Delsarte–Yudin bounds for 80 particles on the sphere S² with the Gaussian core exp(−12r²)

N = 80 classical particles lie on the unit sphere in ℝ³, and r is the chord between two. The energy E sums exp(−12r²) over all 3160 pairs, and E₀ is its minimum.

Bounds are rounded outwards (lower ones down, upper ones up). Gaps come from the printed bounds, and shares of the gap are rounded so that they add up.

With t = x·y = 1 − r²/2, a pair has f(t) = exp(24t − 24). The zonal polynomials of S² are P₁ = t, P₂ = (3t² − 1)/2, P₃ = (5t³ − 3t)/2, P₄ = (35t⁴ − 30t² + 3)/8, P₅ = (63t⁵ − 70t³ + 15t)/8, P₆ = (231t⁶ − 315t⁴ + 105t² − 5)/16, P₇ = (429t⁷ − 693t⁵ + 315t³ − 35t)/16, … By the addition theorem, each structure factor S_k = 1 + (1/40) Σ_pairs P_k(t) is a sum of squares. For h = Σ c_k P_k,
E = 3200 c₀ − 40 h(1) + Σ_pairs (f − h) + 40 Σ_(k≥1) c_k S_k,
so E₀ ≥ 3200 c₀ − 40 h(1) if h ≤ f and c₁, c₂, … ≥ 0.

Where should h touch f? The uniform moments are ⟨t^j⟩ = 0, 1/3, 0, 1/5, 0, 1/7, 0, 1/9, 0, … If S₁ to S_m vanished, a particle's 79 partners would have Σ t^j = 80⟨t^j⟩ − 1 = −1, 77/3, −1, 15, −1, 73/7, −1, 71/9, −1, … up to j = m. Rule m, the Gauss or Radau quadrature for these sums, puts w partners at each root t of a polynomial. As f's derivatives are nonnegative, its Hermite interpolant there is an h ≤ f. Each has c_k ≥ 0, and proves E₀ ≥ 40 Σ w f. The last column is the rule's own 1 + Σ w P_(m+1)(t), which no real configuration can make negative. The table skips some m, and its entries are calculated from the unrounded t and w.
m | polynomial | t (w) | f(t) | lower bound | S_(m+1)
1 | 79t + 1 | −0.013 (79) | 2.786×10⁻¹¹ | 8×10⁻⁸ | −38
2 | (t + 1)(117t − 37) | −1 (19.74), 0.316 (59.26) | 1.4×10⁻²¹, 7.466×10⁻⁸ | 0.0001 | −42
3 | 114t² + 3t − 37 | −0.583 (39.47), 0.557 (39.53) | 3.2×10⁻¹⁷, 2.396×10⁻⁵ | 0.03 | −29
4 | (t + 1)(185t² − 68t − 37) | −1 (8.77), −0.300 (40.44), 0.667 (29.8) | 1.4×10⁻²¹, 2.837×10⁻¹⁴, 0.0003405 | 0.4 | −31
6 | (t + 1)(119t³ − 45t² − 51t + 9) | −1 (4.92), −0.582 (25.9), 0.163 (30.6), 0.797 (17.57) | 1.4×10⁻²¹, 3.3×10⁻¹⁷, 1.893×10⁻⁹, 0.007634 | 5.3 | −25
7 | 112t⁴ + 7t³ − 93t² − 3t + 9 | −0.863 (13.68), −0.351 (25.66), 0.318 (25.69), 0.834 (13.97) | 3.8×10⁻²⁰, 8.3×10⁻¹⁵, 7.838×10⁻⁸, 0.01839 | 10.2 | −20
11 | 5082t⁶ + 693t⁵ − 6615t⁴ − 630t³ + 2100t² + 105t − 95 | −0.934 (6.68), −0.670 (14.06), −0.258 (18.25), 0.208 (18.29), 0.622 (14.25), 0.897 (7.49) | 6.9×10⁻²¹, 3.9×10⁻¹⁸, 7.698×10⁻¹⁴, 5.495×10⁻⁹, 0.0001144, 0.08360 | 25.09 | −14
14 | degree 8 | −1 (1.18), −0.894 (6.98), …, 0.398 (13.6), 0.701 (10.42), 0.909 (6.07) | 1.4×10⁻²¹, 1.8×10⁻²⁰, …, 5.291×10⁻⁷, 0.0007666, 0.1123 | 27.598 | −6.2
15 | degree 8 | −0.965 (3.58), −0.820 (7.93), …, 0.421 (12.75), 0.708 (9.98), 0.910 (5.97) | 3.3×10⁻²¹, 1.1×10⁻¹⁹, …, 9.248×10⁻⁷, 0.0009076, 0.1144 | 27.697 | 1.1
At m = 16, the rule has a root outside (−1, 1). Rule 15 has S₁₇ = 18, S₁₈ = 0.47, S₁₉ = −7.0, S₂₀ = 1.4, S₂₁ = −1.2.

For an explicit h of degree 6, round the nodes to −1, −0.6, −0.6, 0.2, 0.2, 0.8, 0.8 (doubled where h is tangent). Calculated unrounded and shown to 4 decimals (or to one digit where that would give 0), f's divided differences are
order 0: 1×10⁻²¹, 2×10⁻¹⁷, 2×10⁻¹⁷, 5×10⁻⁹, 5×10⁻⁹, 0.0082, 0.0082
order 1: 5×10⁻¹⁷, 5×10⁻¹⁶, 6×10⁻⁹, 1×10⁻⁷, 0.0137, 0.1975
order 2: 1×10⁻¹⁵, 7×10⁻⁹, 1×10⁻⁷, 0.0229, 0.3063
order 3: 6×10⁻⁹, 2×10⁻⁷, 0.0163, 0.4724
order 4: 1×10⁻⁷, 0.0117, 0.3258
order 5: 0.0065, 0.2244
order 6: 0.1211
h = 1×10⁻²¹ + (5×10⁻¹⁷)(t + 1) + (1×10⁻¹⁵)(t + 1)(t + 0.6) + (6×10⁻⁹)(t + 1)(t + 0.6)² + (1×10⁻⁷)(t + 1)(t + 0.6)²(t − 0.2) + 0.0065(t + 1)(t + 0.6)²(t − 0.2)² + 0.1211(t + 1)(t + 0.6)²(t − 0.2)²(t − 0.8)
= −0.0013 + 0.0091t + 0.006t² − 0.0864t³ − 0.0755t⁴ + 0.1275t⁵ + 0.1211t⁶
= 0.0029 + 0.012 P₁ + 0.0185 P₂ + 0.0221 P₃ + 0.0205 P₄ + 0.0162 P₅ + 0.0084 P₆.
Here f − h = (t + 1)(t + 0.6)²(t − 0.2)²(t − 0.8)² f⁽⁷⁾(ξ)/5040 ≥ 0, h(1) = 0.1006 and E₀ ≥ 5.

Rule 15 violates S₁₉ ≥ 0. Linear programs go further, with h ≤ f proved in interval arithmetic.
degree | k > 15 held at S_k ≈ 0 | nearest shells t (w) with w ≥ 0.01, uncertified | lower bound | next S_k ≤ −0.002 (k ≤ 40) | seconds
19 | 19 | 0.428 (12.39), 0.71 (9.88), 0.91 (5.96) | 27.710 | S₂₀ = −4.7 | 0.07
20 | 18, 19, 20 | 0.432 (12.07), 0.71 (9.82), 0.91 (5.95) | 27.715 | S₂₁ = −8.3 | 0.07
21 | 18, 19, 20, 21 | 0.453 (10.2), 0.713 (9.6), 0.91 (5.93) | 27.730 | S₂₂ = −6.2 | 0.07
22 | 18, 19, 20, 21, 22 | 0.485 (7.33), 0.715 (9.36), 0.91 (5.91) | 27.741 | S₂₃ = −8.4 | 0.09
40 | 18, 19, 20, 21, 22, 23, 24, 25, 26, 27, 30, 31, 35, 36, 37, 38, 39 | 0.659 (5.41), 0.742 (5.35), 0.911 (5.81) | 27.780 | – | 0.2

The best of 1000 numerical descents has, numerically, the point group D4d and 8 kinds of site, with t from −1 to 0.923. Its verified energy gives 27.780 ≤ E₀ ≤ 27.931. Relative to the upper bound, the gap is 100% at degree 1, 100% at 2, 100% at 3, 99% at 4, 81% at 6, 63% at 7, 10% at 11, 1.2% at 14, 0.84% at 15, 0.79% at 19, 0.77% at 20, 0.72% at 21, 0.68% at 22 and 0.54% at 40.

Of the remaining gap of 0.151, Σ (f − h) supplies 33.8% (all shares are uncertified, and from unrounded values). Here the trial's pairs are assigned to the relaxed optimum's nearest shell in t, for the first 7 of 17:
r | partners, relaxed | partners, trial | share of gap
0.422 | 5.81 | 5.9 | 29.8%
0.719 | 5.35 | 5 | 2.8%
0.826 | 5.41 | 6 | 0.6%
1.065 | 9.35 | 9.1 | 0.3%
1.189 | 4.65 | 4.6 | under 0.1%
1.311 | 1.68 | 3.3 | under 0.1%
1.378 | 9.73 | 7.2 | under 0.1%
The S_k supply 66.2%, with 32.6% from those that the next table leaves out. Forbidding P_k at degree 40 adds the last column to the relative gap. A 0 means zero within the solvers' tolerance.
k | c_k | relaxed S_k | trial S_k | share of gap | loss
1 | 0.0552 | 0 | 0 | 0% | 99%
2 | 0.0841 | 0 | 0.00017 | 0.4% | 99%
12 | 0.0111 | 0 | 0.031 | 9.1% | 7.9%
13 | 0.00550 | 0 | 0.039 | 5.7% | 3.9%
14 | 0.00220 | 0 | 0.050 | 2.9% | 1.3%
15 | 0.000571 | 0 | 0.51 | 7.8% | 0.25%
16 | 0 | 6.5 | 8.4 | 0% | 0
17 | 0 | 7.7 | 2.8 | 0% | 0
18 | 0.000218 | 0 | 1.3 | 7.7% | 0.055%

No slack term can exceed the gap, so a ground state has every r ≥ 0.03 (by interval bounds on the last f − h; the trial's least is 0.393) and S₁ ≤ 0.151/(40c₁) ≤ 0.069, or |Σx| ≤ 2.4.